A spin glass with local fields on the Shastry–Sutherland lattice, repeating every 24 sites

The infinite Shastry–Sutherland lattice has sites (1,−2), (−2,−1), (2,1), (−1,2), repeated with periods (6,0) and (0,6), with metric R² = x² + y². Spins σ = ±1 have H = −Σ J σσ′ − Σ η σ, with bonds on the pairs at R² = 8 and those at 10. The couplings have periods (18,0) and (0,12). A cell's sites are a (1,−2), b (7,−2), c (13,−2), d (−2,−1), e (4,−1), f (10,−1), g (2,1), h (8,1), i (14,1), j (−1,2), k (5,2), l (11,2), m (1,4), n (7,4), o (13,4), p (−2,5), q (4,5), r (10,5), s (2,7), t (8,7), u (14,7), v (−1,8), w (5,8), x (11,8). Two letters name a bond, which may cross into the next cell. Unless listed, J = 1 and η = 0.

Sample 1: J = −1 on ae, di, dv, ek, hk, kn, mp, ms, rt, tx; η = −1 on c, g, j; η = 1 on n, t; η = −2 on u; η = 2 on e.
Sample 2: J = −1 on ew, ij, or, qw, ux; η = −1 on v; η = 1 on x; η = −2 on j; η = 2 on t.
Sample 3: J = −1 on bt, di, dv, lo, sv; η = −2 on l, w; η = 2 on i.
Sample 4: J = −1 on cu, fx, gj, jp, kq; η = −1 on b, h, j; η = −2 on l; η = 2 on q.

Bound each sample's ground-state energy per cell, E₀, over all configurations of the infinite lattice.

Per cell, E = −S + 2W, where S is the sum of the strengths |J| and |η|, and W is that sum over the broken (positive) terms. A loop with a negative product of J, or a path [a…b] with a negative product of J and its two end fields, must break one of these terms. If such loops and paths are weighted so that those through each term add to at most its strength, their total weight is at most W. Those tried here repeat no letter, paths have at most 6 terms, and loops must close in the infinite lattice.

Sample 1 has S = 69. Its shortest candidates have 3 terms ([eg], adv, aeg, cdi, dij, egk, jmp, knq, mqs, nrt), and the best weights give W ≥ 7. Breaking ad, di, eg, jm, kn, mq, nr in every cell would pay for these, but gives aews no break. Allowing up to 4, 5, 6 terms (20, 67, 256 candidates) gives 9, 11, 12.
The certificate puts weight 1 on adv, cdi, egk, jmp, knq, nrt, bhfxt, [cfbe], [nhlou]; 1/2 on mqs, aews, aewqs, [gmsvu], [gmqwt], [twsvu]. So E₀ ≥ −69 + 2·12 = −45.
Setting σ = +1 only on b, e, h, n, t, w breaks bf, di, dv, eg, fh, hl, mp, ms, nq, nr, qw, sw, so W = 12 and E₀ = −45. The shortest loops and paths proved 58% of W. A ground state can break terms with spare strength only at zero density, and here these are ag, bw, cu, cx, dj, fl, gj, hk, ij, il, io, lr, op, or, pu, pv, rx, ux, e, j.

Sample 2 has S = 66. Its shortest candidates have 3 terms (bew, cux, dij, lor, qsw), and the best weights give W ≥ 5. Breaking be, cu, di, lo, qs in every cell would pay for these, but gives aews no break. Allowing up to 4, 5, 6 terms (13, 32, 105 candidates) gives 5, 13/2, 8.
The certificate puts weight 1 on cux, dij, lor, qsw, bhkew, [jmqnt], [jgebt], [vdcfx]. So E₀ ≥ −66 + 2·8 = −50.
Setting σ = +1 on the whole cell breaks ew, ij, or, qw, ux, j, v (a single letter is a field), so W = 8 and E₀ = −50. The shortest loops and paths proved 63% of W.

Sample 3 has S = 66. Its shortest candidates have 3 terms ([il], adv, asv, btw, cdi, dij, ilo, lor), and the best weights give W ≥ 5. Breaking av, bt, di, il, lo in every cell would pay for these, but gives cdvu no break. Allowing up to 4, 5 terms (12, 32 candidates) gives 6, 7.
The certificate puts weight 1 on asv, btw, dij, lor, [il], cdvu, [icfl]. So E₀ ≥ −66 + 2·7 = −52.
Setting σ = −1 on the whole cell breaks bt, di, dv, lo, sv, i, so W = 7 and E₀ = −52. The shortest loops and paths proved 71% of W.

Sample 4 has S = 67. Its shortest candidates have 3 terms (cfx, cux, gjm, jmp, knq), and the best weights give W ≥ 3. Breaking cx, jm, kn in every cell would pay for these, but gives adjg no break. Allowing up to 4 terms (14 candidates) gives 7.
The certificate puts weight 1 on cfx, jmp, adjg, cdvu, gkqm, [bwq], [hnq]. So E₀ ≥ −67 + 2·7 = −53.
Setting σ = −1 on the whole cell breaks cu, fx, gj, jp, kq, q, so W = 7 and E₀ = −53. The shortest loops and paths proved 43% of W.

All this took 0.7 s, with the cell's loops and paths already listed.